Certifying the spin gap of 6-vinylfulvene in the Pariser–Parr–Pople model

The molecule is C₈H₈, with the SMILES C=CC=C1C=CC=C1. Its eight carbons, numbered in that order, have one π orbital each, and the eight bonds are 1–2–…–8 and 4–8. The Hamiltonian is H = −Σ tᵢⱼhᵢⱼ + U Σ nᵢ↑nᵢ↓ + Σ Vᵢⱼ(nᵢ − 1)(nⱼ − 1), where hᵢⱼ = Σσ (c†ᵢσ cⱼσ + h.c.) hops along a bond. The hopping tᵢⱼ is 2.2 eV on 2–3, 4–5, 4–8 and 6–7, and 2.6 eV on the other bonds, with U = 8 eV. The geometry is idealized as flat, with bonds of 1.4 Å, regular rings, radial bonds from the rings and 120° angles in the chains; 1–2–3–4 and 2–3–4–8 are trans. The last sum has each pair of atoms once. At r Å apart, Vᵢⱼ is the screened form U/(2√(1 + 0.6117r²)) rounded to 0.01 eV, which at the shortest distances gives 2.70 eV at 1.40 Å, 1.97 eV at 2.265 Å and 1.87 eV at 2.42 Å.

For eight π electrons in this finite lattice model, E(S) is the lowest energy with total spin S. Which spin lies lowest, and by how much?

Bounds are rounded outwards (lower ones down, upper ones up). Gaps and percentages come from the rounded numbers.

The Hückel levels are −5.143, −3.560, −1.875, −1.723, 0.628, 3.049, 3.923 and 4.701 eV, so eight free electrons close a shell below a gap of 2.351 eV. Atom by atom, the frontier orbitals are (0, 0, 0, 0, 0.59, 0.39, −0.39, −0.59) at −1.723 eV and (0.51, −0.12, −0.57, 0.24, 0.30, −0.28, −0.28, 0.30) at 0.628 eV. The odd ring on atoms 4, 5, 6, 7 and 8 puts the graph outside Lieb's theorem. The table has the first four of the five possible spins.

S | multiplets | free electrons | E(S) ≤ (numerical eigenvector)
0 | 1,764 | −24.60 | −15.596
1 | 2,352 | −22.25 | −13.898
2 | 720 | −17.33 | −10.460
3 | 63 | −9.84 | −6.001

The trial states suggest Δ = E(1) − E(0) ≈ 1.698 eV, but a positive lower bound on Δ needs a lower bound on E(1) above −15.596 eV. We minimize ⟨H⟩ over moments for which ⟨A†B⟩ is a positive semidefinite matrix, and verify the dual solution in interval arithmetic. The sector enters as ⟨A†Z⟩ = 0 for Z = Σnᵢ − 8 and the total Sᶻ − S and S⁺, which annihilate a multiplet's top state. Rung 0 draws A and B from 1, cᵢσ, nᵢ, nᵢ↑nᵢ↓, cᵢ↑cᵢ↓ and the spins Sᵢ, and each later rung adds a family, all together with adjoints, spin-rotated images and i ↔ j.

rung | added | moments | seconds | E(0) ≥ | E(1) ≥ | Δ ≥ | Δ ≤
0 | – | 212 and 388 | 0.3 | −24.275 | −22.161 | −6.565 | 10.377
1 | nᵢ↓cᵢ↑ on the 8 atoms | 296 and 556 | 0.5 | −17.182 | −15.742 | −0.146 | 3.284
2 | c†ᵢσ cⱼσ′ and cᵢσ cⱼσ′ on the 8 bonds | 629 and 1450 | 4.0 | −16.589 | −14.924 | 0.672 | 2.691
3 | Sᶻᵢcⱼ↑ + S⁻ᵢcⱼ↓ on the 8 bonds | 897 and 1986 | 7.7 | −16.042 | −14.583 | 1.013 | 2.144
4 | nᵢcⱼ↑ on the 8 bonds | 1326 and 2862 | 19 | −15.908 | −14.466 | 1.130 | 2.010
5 | c†ⱼ↓cᵢ↑cᵢ↓ on the 8 bonds | 1907 and 4024 | 44 | −15.823 | −14.346 | 1.250 | 1.925

Rung 2 is the first to prove Δ > 0, and the last bracket is 40% as wide as the expected gap. For the other spins, rung 1 without the condition on S⁺ gives E(S) ≥ −12.120 eV for all S ≥ 2. So the ground state is a singlet, and these bounds put every other spin at least 1.250 eV higher. Here the sectors are small enough for verified Cholesky factorizations of H − E. With the numerical eigenvectors they give −15.5964 ≤ E(0) ≤ −15.5963 eV and −13.8983 ≤ E(1) ≤ −13.8982 eV, so 1.6980 ≤ Δ ≤ 1.6982 eV. The differences of each rung's two lower bounds, 1.440, 1.665, 1.459, 1.442 and 1.477 eV from rung 1 on, are only estimates. At rung 3, a rotation-invariant mixture with only ⟨S²⟩ ≥ 2 has 897 moments and gives E(1) ≥ −15.942 eV, a loss of 1.359 eV. Keeping Sᶻ = 1 but dropping the condition on S⁺ gives −14.586 eV, a loss of 0.003 eV.

Some uncertified moments at rung 5, beside the trial states', are:

moment | S = 0, optimum | S = 0, trial | S = 1, optimum | S = 1, trial
⟨Sᶻ₁⟩ | 0.000 | 0.000 | 0.214 | 0.151
⟨Sᶻ₂⟩ | 0.000 | 0.000 | −0.008 | −0.066
⟨Sᶻ₃⟩ | 0.000 | 0.000 | 0.208 | 0.243
⟨Sᶻ₄⟩ | 0.000 | 0.000 | 0.040 | −0.092
⟨Sᶻ₅⟩ | 0.000 | 0.000 | 0.165 | 0.296
⟨Sᶻ₆⟩ | 0.000 | 0.000 | 0.108 | 0.088
⟨Sᶻ₇⟩ | 0.000 | 0.000 | 0.108 | 0.082
⟨Sᶻ₈⟩ | 0.000 | 0.000 | 0.164 | 0.297
⟨h₁₂⟩ | 1.607 | 1.661 | 1.332 | 1.577
⟨h₂₃⟩ | 0.796 | 0.716 | 1.009 | 0.846
⟨h₃₄⟩ | 1.420 | 1.506 | 1.022 | 1.155
⟨h₄₅⟩ | 0.722 | 0.646 | 0.919 | 0.941
⟨h₄₈⟩ | 0.722 | 0.646 | 0.919 | 0.928
⟨h₅₆⟩ | 1.519 | 1.599 | 1.074 | 0.780
⟨h₆₇⟩ | 0.764 | 0.684 | 1.043 | 1.399
⟨h₇₈⟩ | 1.519 | 1.599 | 1.074 | 0.790
electrons per orbital at −3.560 | 1.922 | 1.917 | 1.900 | 1.906
electrons per orbital at −1.875 | 1.798 | 1.808 | 1.520 | 1.857
electrons per orbital at −1.723 | 1.812 | 1.884 | 1.368 | 1.026
electrons per orbital at 0.628 | 0.289 | 0.213 | 0.927 | 0.962